Counting the levels of the logarithmic potential for strangeonium

In the continuum in three dimensions, H = −2∇² + V(r), in GeV and GeV⁻¹, for two quarks of mass 0.5, with V(r) = 0.75 ln r. For E = 2.7, 2.5 and 2.2, limit the number N(ℓ) of levels below E with angular momentum ℓ, and the total Σ(2ℓ + 1)N(ℓ).

Limits and their constants are rounded outwards to the digits shown (lower ones down, upper ones up), before being turned into whole counts. The tables' limits and the percentages come from the printed numbers.

In t = ln r, N(ℓ) counts the levels of −d²/dt² − q below −λ², where λ = ℓ + ½ and q = r²(E − V)/2. At E = 2.7, q = 0.075r²(18 − 5 ln r), which peaks at r ≈ 22 and vanishes at 36.6. As q ≤ 92.4 ≤ 10.5², only ℓ ≤ 9 can count (Hardy). Each nodal interval needs its own share of ∫q₊^p dt, where q₊ = max(q, 0) (Bargmann for p = 1, otherwise Glaser–Martin–Grosse–Thirring):
∫q₊ dt ≈ 125.57, times 1/2, gives N ≤ 62.79/λ
∫q₊² dt ≈ 7884.1, times 3/16, gives N ≤ 1479/λ³
∫q₊⁴ dt ≈ 4.6619×10⁷, times 945/8192, gives N ≤ 5378000/λ⁷
∫√q₊ dt ≈ 19.862, times 2/π, gives N ≤ 12.65, as V is monotonic (Calogero–Cohn)
Solvable wells in t, with y ∝ r^b, give both limits. Morse's c + A(2y − y²) has ⌈(√A − √(λ² − c))/|b| − ½⌉ levels. Pöschl and Teller's c + Ay/(1 + y)² has ⌈(√(A + b²/4) − 2√(λ² − c))/b − ½⌉ levels. A negative count means none. Interval arithmetic proves:
(a) Aimed at ℓ = 0, y = (r/22)^(3/2) allows q ≥ −0.63 + 92(2y − y²), so N ≥ ⌈5.894 − 2√(λ² + 0.63)/3⌉.
(b) Aimed at ℓ = 6, y = (r/20)³ allows q ≤ 18.77 + 316y/(1 + y)², so N ≤ ⌈5.447 − 2√(λ² − 18.77)/3⌉ for λ² > 18.77.
(c) Aimed at ℓ = 0, y = r/22 allows q ≤ 94(2y − y²), so N ≤ ⌈9.196 − λ⌉.
The table has the three integral limits that depend on λ, which are to be rounded down, and the lettered ones, which are to be rounded up. Then come the range that all the limits prove, Calogero and Cohn's included, and the true N from a validated node count.
ℓ | p=1 | p=2 | p=4 | (a) | (b) | (c) | proved | N
0 | 125.6 | 11900 | 689000000 | 5.26 | none | 8.70 | 6–9 | 6
1 | 41.9 | 439 | 315000 | 4.76 | none | 7.70 | 5–8 | 5
2 | 25.2 | 94.7 | 8820 | 4.14 | none | 6.70 | 5–7 | 5
3 | 17.94 | 34.5 | 836 | 3.50 | none | 5.70 | 4–6 | 4
4 | 13.96 | 16.3 | 144 | 2.84 | 4.64 | 4.70 | 3–5 | 4
5 | 11.5 | 8.89 | 35.4 | 2.18 | 3.19 | 3.70 | 3–4 | 3
6 | 9.66 | 5.39 | 10.98 | 1.52 | 2.22 | 2.70 | 2–3 | 2
7 | 8.38 | 3.51 | 4.03 | 0.86 | 1.37 | 1.70 | 1–2 | 1
8 | 7.39 | 2.41 | 1.68 | 0.20 | 0.58 | 0.70 | 1 | 1
9 | 6.61 | 1.73 | 0.78 | −0.47 | −0.18 | −0.30 | 0 | 0
The total, 201, is bracketed by 6 + 15 + 25 + 28 + 27 + 33 + 26 + 15 + 17 = 192 and 9 + 24 + 35 + 42 + 45 + 44 + 39 + 30 + 17 = 285. For ℓ ≤ 9, Bargmann alone allows 1200, and all the integrals 515. Numerically, as λ rises from ½, N drops at λ ≈ 1.41, 3.00, 4.53, 6.01, 7.47 and 8.90. These have Σλ ≈ 31.32 and Σλ³ ≈ 1462, which are 50% and 99% of their Lieb–Thirring limits, 62.79 and 1479.

At E = 2.5, q = 0.125r²(10 − 3 ln r), which peaks at r ≈ 17 and vanishes at 28.0. As q ≤ 54.21 ≤ 7.5², only ℓ ≤ 6 can count. The integrals are about 73.666, 2713.3, 5521700 and 15.213, so N ≤ 36.84/λ, 508.8/λ³, 637000/λ⁷ and 9.69.
(a) Aimed at ℓ = 0, y = (r/17)^(3/2) allows q ≥ −0.33 + 54(2y − y²), so N ≥ ⌈4.398 − 2√(λ² + 0.33)/3⌉.
(b) Aimed at ℓ = 4, y = (r/15)³ allows q ≤ 9.75 + 196y/(1 + y)², so N ≤ ⌈4.194 − 2√(λ² − 9.75)/3⌉ for λ² > 9.75.
(c) Aimed at ℓ = 0, y = r/16 allows q ≤ 55(2y − y²), so N ≤ ⌈6.917 − λ⌉.
ℓ | p=1 | p=2 | p=4 | (a) | (b) | (c) | proved | N
0 | 73.7 | 4080 | 81600000 | 3.89 | none | 6.42 | 4–7 | 5
1 | 24.6 | 151 | 37300 | 3.32 | none | 5.42 | 4–6 | 4
2 | 14.8 | 32.6 | 1050 | 2.68 | none | 4.42 | 3–5 | 3
3 | 10.6 | 11.9 | 99.1 | 2.03 | 3.14 | 3.42 | 3–4 | 3
4 | 8.19 | 5.59 | 17.1 | 1.37 | 2.04 | 2.42 | 2–3 | 2
5 | 6.70 | 3.06 | 4.19 | 0.71 | 1.18 | 1.42 | 1–2 | 1
6 | 5.67 | 1.86 | 1.30 | 0.04 | 0.40 | 0.42 | 1 | 1
The total, 95, is bracketed by 4 + 12 + 15 + 21 + 18 + 11 + 13 = 94 and 7 + 18 + 25 + 28 + 27 + 22 + 13 = 140.

At E = 2.2, q = 1.1r² − 0.375r² ln r, which peaks at r ≈ 11 and vanishes at 18.8. As q ≤ 24.36 ≤ 5.5², only ℓ ≤ 4 can count. The integrals are about 33.1003, 547.82, 225080 and 10.197, so N ≤ 16.56/λ, 102.8/λ³, 25970/λ⁷ and 6.50.
(a) Aimed at ℓ = 3, y = (r/11)^(5/4) allows q ≥ −6.29 + 30(2y − y²), so N ≥ ⌈3.881 − 4√(λ² + 6.29)/5⌉.
(b) Aimed at ℓ = 0, y = (r/11)^(3/2) allows q ≥ −0.23 + 24(2y − y²), so N ≥ ⌈2.765 − 2√(λ² + 0.23)/3⌉.
(c) Aimed at ℓ = 3, y = (r/10)⁴ allows q ≤ 7.88 + 84y/(1 + y)², so N ≤ ⌈1.846 − √(λ² − 7.88)/2⌉ for λ² > 7.88.
(d) Aimed at ℓ = 0, y = r/11 allows q ≤ 25(2y − y²), so N ≤ ⌈4.500 − λ⌉.
ℓ | p=1 | p=2 | p=4 | (a) | (b) | (c) | (d) | proved | N
0 | 33.2 | 823 | 3330000 | 1.83 | 2.30 | none | 4.00 | 3–4 | 3
1 | 11.1 | 30.5 | 1520 | 1.54 | 1.71 | none | 3.00 | 2–3 | 2
2 | 6.63 | 6.58 | 42.6 | 1.04 | 1.06 | none | 2.00 | 2 | 2
3 | 4.74 | 2.40 | 4.04 | 0.43 | 0.40 | 0.81 | 1.00 | 1 | 1
4 | 3.68 | 1.13 | 0.70 | −0.25 | −0.26 | 0.09 | 0.00 | 0 | 0
The total, 26, is bracketed by 3 + 6 + 10 + 7 = 26 and 4 + 9 + 10 + 7 = 30.